Density-matrix bounds for ClNSi as Si–N–Cl bends, (6e, 5o)

The model geometry is linear, with these bond lengths in Å: Si–N 1.57; N–Cl 1.63. From there the angle Si–N–Cl is set to θ = 120°, 135°, 150°, 165° and 180°. At each point H is the Coulomb Hamiltonian of 6 electrons in the 5 natural orbitals of a ¹A′ CASSCF/def2-SVP solution, with 16 inner orbitals (13 a′, 3 a″) kept full. This finite model is defined by its integrals in double precision, and its lower bounds say nothing about the continuum.

Orbitals at 165° (Cs labels; main atomic weights):
1 (a′): on Si; Si 3s 72%, Si 3p 23%
2 (a″): π(Si–N); N 2p 72%, Si 3p 26%
3 (a′): in-plane π(Si–N); N 2p 71%, Si 3p 25%
4 (a′): in-plane π*(Si–N); Si 3p 66%, N 2p 25%
5 (a″): π*(Si–N); Si 3p 66%, N 2p 26%

E(θ) is H's lowest singlet eigenvalue, in millihartree (mEh) from −802.513 hartree. The correlation energy will mean its depth below the restricted Hartree–Fock solution of H that is reached from Φ, the closed-shell determinant of these orbitals with most weight in that state. How do the lower bounds hold up along this path, and do MP2 or coupled cluster fall below them?

Energy bounds are rounded outwards (lower ones down, upper ones up), and MP2, CCSD and CCSD(T) energies towards E. The bounds' gaps, and the percentages that follow, come from the printed numbers.

⟨H⟩ is linear in the one- and two-electron density matrices (the moments), so its minimum under conditions that every state obeys is a lower bound, here certified in interval arithmetic. The minimizing moments are called the optimum. With annihilators a, occupations n = a†a and their total N, ⟨B†B⟩ ≥ 0 for any linear combination B of monomials aa (D), a†a† (Q) or a†a (G). For aaa (T1) or a†aa (T2), the three-electron terms cancel in ⟨B†B + BB†⟩ ≥ 0. The moments are spin-invariant, and obey the sum rules ⟨X(N − 6)⟩ = ⟨XS_z⟩ = 0 for X = 1 or a†a.

Full CI gives the trial state Ψ (¹A′), which is numerically exact, so the gaps below are the lower bounds' own slack.
θ | natural occupations | weight of Φ | correlation energy | E ≤
120° | 2.00 1.96 1.94 0.07 0.04 | 0.95 | 64.1 | −36.289
135° | 1.99 1.95 1.94 0.06 0.06 | 0.94 | 68.3 | −53.233
150° | 1.99 1.94 1.94 0.06 0.06 | 0.94 | 69.5 | −64.315
165° | 1.99 1.94 1.94 0.06 0.06 | 0.94 | 69.6 | −70.095
180° | 1.99 1.94 1.94 0.06 0.06 | 0.94 | 69.4 | −71.825

Lower bounds, with each gap as a share of the correlation energy:
θ | DQ | DQG | DQG+T1 | DQG+T1+T2
120° | −190.1 (240%) | −38.95 (4.2%) | −37.942 (2.6%) | −36.645 (0.56%)
135° | −220.8 (245%) | −56.37 (4.6%) | −55.219 (2.9%) | −53.778 (0.80%)
150° | −236.6 (248%) | −67.55 (4.7%) | −66.38 (3.0%) | −64.923 (0.87%)
165° | −244.0 (250%) | −73.34 (4.7%) | −72.17 (3.0%) | −70.727 (0.91%)
180° | −246.2 (251%) | −75.07 (4.7%) | −73.90 (3.0%) | −72.468 (0.93%)
mean seconds | 0.02 | 0.04 | 0.05 | 0.2

Next is the DQG optimum, uncertified. An eigenvalue is the least value of a condition's mean square over B with coefficients of norm 1 (– if above −10⁻⁵).
θ | DQG gap | largest difference from Ψ's occupations | T1 eigenvalue | T2 eigenvalue | gap closed by T1
120° | 2.661 | 0.0068 | −0.0036 | −0.0057 | 38%
135° | 3.137 | 0.0077 | −0.0048 | −0.0069 | 37%
150° | 3.235 | 0.0079 | −0.0053 | −0.0074 | 36%
165° | 3.245 | 0.0077 | −0.0055 | −0.0077 | 36%
180° | 3.245 | 0.0075 | −0.0056 | −0.0078 | 36%

At 120°, Ψ has the leading weights |22200⟩ 0.947, |22020⟩ 0.020, |21111⟩ 0.019 (digits are occupations of that point's natural orbitals, in order). The DQG optimum violates T1, for example on orbitals 1 [on Si], 2 [on N] and 5 [in-plane π*(Si–N)]. Take B₁ = a₂↑a₁↓a₁↑ and B₂ = a₅↓a₅↑a₂↑ (braces are anticommutators).
rounded mean of | Ψ | DQG
{B₁†, B₁} = n₁↑n₁↓n₂↑ + (1−n₁↑)(1−n₁↓)(1−n₂↑) = 1 − n₁↑ − n₁↓ − n₂↑ + n₁↑n₁↓ + n₁↑n₂↑ + n₁↓n₂↑ | 0.9761 | 0.9765
{B₂†, B₂} = n₂↑n₅↑n₅↓ + (1−n₂↑)(1−n₅↑)(1−n₅↓) | 0.0016 | 0.0003
{B₁†, B₂} = [n₂↑ + (1−n₂↑)]a†₁↑a†₁↓a₅↓a₅↑ = a†₁↑a†₁↓a₅↓a₅↑ | −0.0268 | −0.0348
In the last column the cross term's size exceeds the Cauchy–Schwarz limit √(0.9765×0.0003) = 0.0171. For B = B₁ + 19B₂, ⟨B†B + BB†⟩ = 0.9765 + 361×0.0003 − 38×0.0348 = −0.2376, against 0.5353 in Ψ. Alone, this 2×2 block, the better of two tried, gives E ≥ −38.92, closing 1.1% of the gap.

At 165°, where the DQG gap is largest in mEh, Ψ has the leading weights |22200⟩ 0.940, |21111⟩ 0.023, |22020⟩ 0.016. The DQG optimum violates T2, for example on orbitals 2 [π(Si–N)], 3 [in-plane π(Si–N)], 4 [in-plane π*(Si–N)] and 5 [π*(Si–N)]. Take B₁ = a†₂↓a₃↓a₃↑ and B₂ = a†₅↓a₄↑a₃↓.
rounded mean of | Ψ | DQG
{B₁†, B₁} = (1−n₂↓)n₃↑n₃↓ + n₂↓(1−n₃↑)(1−n₃↓) = n₂↓ − n₂↓n₃↑ − n₂↓n₃↓ + n₃↑n₃↓ | 0.0327 | 0.0366
{B₂†, B₂} = n₃↓n₄↑(1−n₅↓) + (1−n₃↓)(1−n₄↑)n₅↓ | 0.0094 | 0.0061
{B₁†, B₂} = −[n₃↓ + (1−n₃↓)]a†₃↑a†₅↓a₄↑a₂↓ = −a†₃↑a†₅↓a₄↑a₂↓ | 0.0152 | 0.0171
In the last column the cross term's size exceeds the Cauchy–Schwarz limit √(0.0366×0.0061) = 0.0149. For B = B₁ − 2B₂, ⟨B†B + BB†⟩ = 0.0366 + 4×0.0061 − 4×0.0171 = −0.0074, against 0.0095 in Ψ. Alone, this 2×2 block gives E ≥ −73.27, closing 2.2% of the gap.

That optimum also violates T1, for example on orbitals 2 [π(Si–N)], 3 [in-plane π(Si–N)], 4 [in-plane π*(Si–N)] and 5 [π*(Si–N)]. Take B₁ = a₅↑a₃↓a₃↑ and B₂ = a₄↓a₃↑a₂↑.
rounded mean of | Ψ | DQG
{B₁†, B₁} = n₃↑n₃↓n₅↑ + (1−n₃↑)(1−n₃↓)(1−n₅↑) = 1 − n₃↑ − n₃↓ − n₅↑ + n₃↑n₃↓ + n₃↑n₅↑ + n₃↓n₅↑ | 0.0337 | 0.0359
{B₂†, B₂} = n₂↑n₃↑n₄↓ + (1−n₂↑)(1−n₃↑)(1−n₄↓) | 0.0088 | 0.0069
{B₁†, B₂} = −[n₃↑ + (1−n₃↑)]a†₃↓a†₅↑a₄↓a₂↑ = −a†₃↓a†₅↑a₄↓a₂↑ | 0.0152 | 0.0171
In the last column the cross term's size exceeds the Cauchy–Schwarz limit √(0.0359×0.0069) = 0.0157. For B = B₁ − 2B₂, ⟨B†B + BB†⟩ = 0.0359 + 4×0.0069 − 4×0.0171 = −0.0049, against 0.0081 in Ψ. Alone, this 2×2 block gives E ≥ −73.28, closing 1.8% of the gap.

At 180°, Ψ has the leading weights |22200⟩ 0.940, |21111⟩ 0.023, |20220⟩ 0.016. The DQG optimum violates T2, for example on orbitals 2, 3 [π(Si–N)] and 4, 5 [π*(Si–N)]. Take B₁ = a†₂↓a₃↓a₃↑ and B₂ = a†₄↓a₅↑a₃↓.
rounded mean of | Ψ | DQG
{B₁†, B₁} = (1−n₂↓)n₃↑n₃↓ + n₂↓(1−n₃↑)(1−n₃↓) = n₂↓ − n₂↓n₃↑ − n₂↓n₃↓ + n₃↑n₃↓ | 0.0322 | 0.0361
{B₂†, B₂} = n₃↓(1−n₄↓)n₅↑ + (1−n₃↓)n₄↓(1−n₅↑) | 0.0096 | 0.0062
{B₁†, B₂} = −[n₃↓ + (1−n₃↓)]a†₃↑a†₄↓a₅↑a₂↓ = −a†₃↑a†₄↓a₅↑a₂↓ | −0.0153 | −0.0173
In the last column the cross term's size exceeds the Cauchy–Schwarz limit √(0.0361×0.0062) = 0.0150. For B = B₁ + 2B₂, ⟨B†B + BB†⟩ = 0.0361 + 4×0.0062 − 4×0.0173 = −0.0083, against 0.0094 in Ψ. Alone, this 2×2 block, the better of two tried, gives E ≥ −74.98, closing 2.8% of the gap.

MP2, CCSD (iterated from the CISD amplitudes) and CCSD(T) are floating-point values for the same H, on the restricted Hartree–Fock solution that Φ relaxes to.
θ | HOMO–LUMO gap (hartree) | MP2 | CCSD | CCSD(T)
120° | 0.65 | −25.7 | −34.99 | −35.90
135° | 0.66 | −42.6 | −51.56 | −52.76
150° | 0.67 | −54.1 | −62.64 | −63.79
165° | 0.67 | −60.2 | −68.43 | −69.55
180° | 0.67 | −62.1 | −70.16 | −71.27
All the values shown lie above the upper bounds, and so above E.

One point's lower bound and another's upper bound enclose E(120°) − E(180°), which the trial energies put at 35.536.
conditions | at least | at most | width over that
DQG | −38.95 − (−71.825) = 32.875 | −36.289 − (−75.07) = 38.781 | 17%
DQG+T1 | −37.942 − (−71.825) = 33.883 | −36.289 − (−73.90) = 37.611 | 10%
DQG+T1+T2 | −36.645 − (−71.825) = 35.18 | −36.289 − (−72.468) = 36.179 | 2.8%
DQG+T1+T2 proves that 180° is the lowest of these points in this orbital space, whereas DQG+T1 cannot rule out 165°.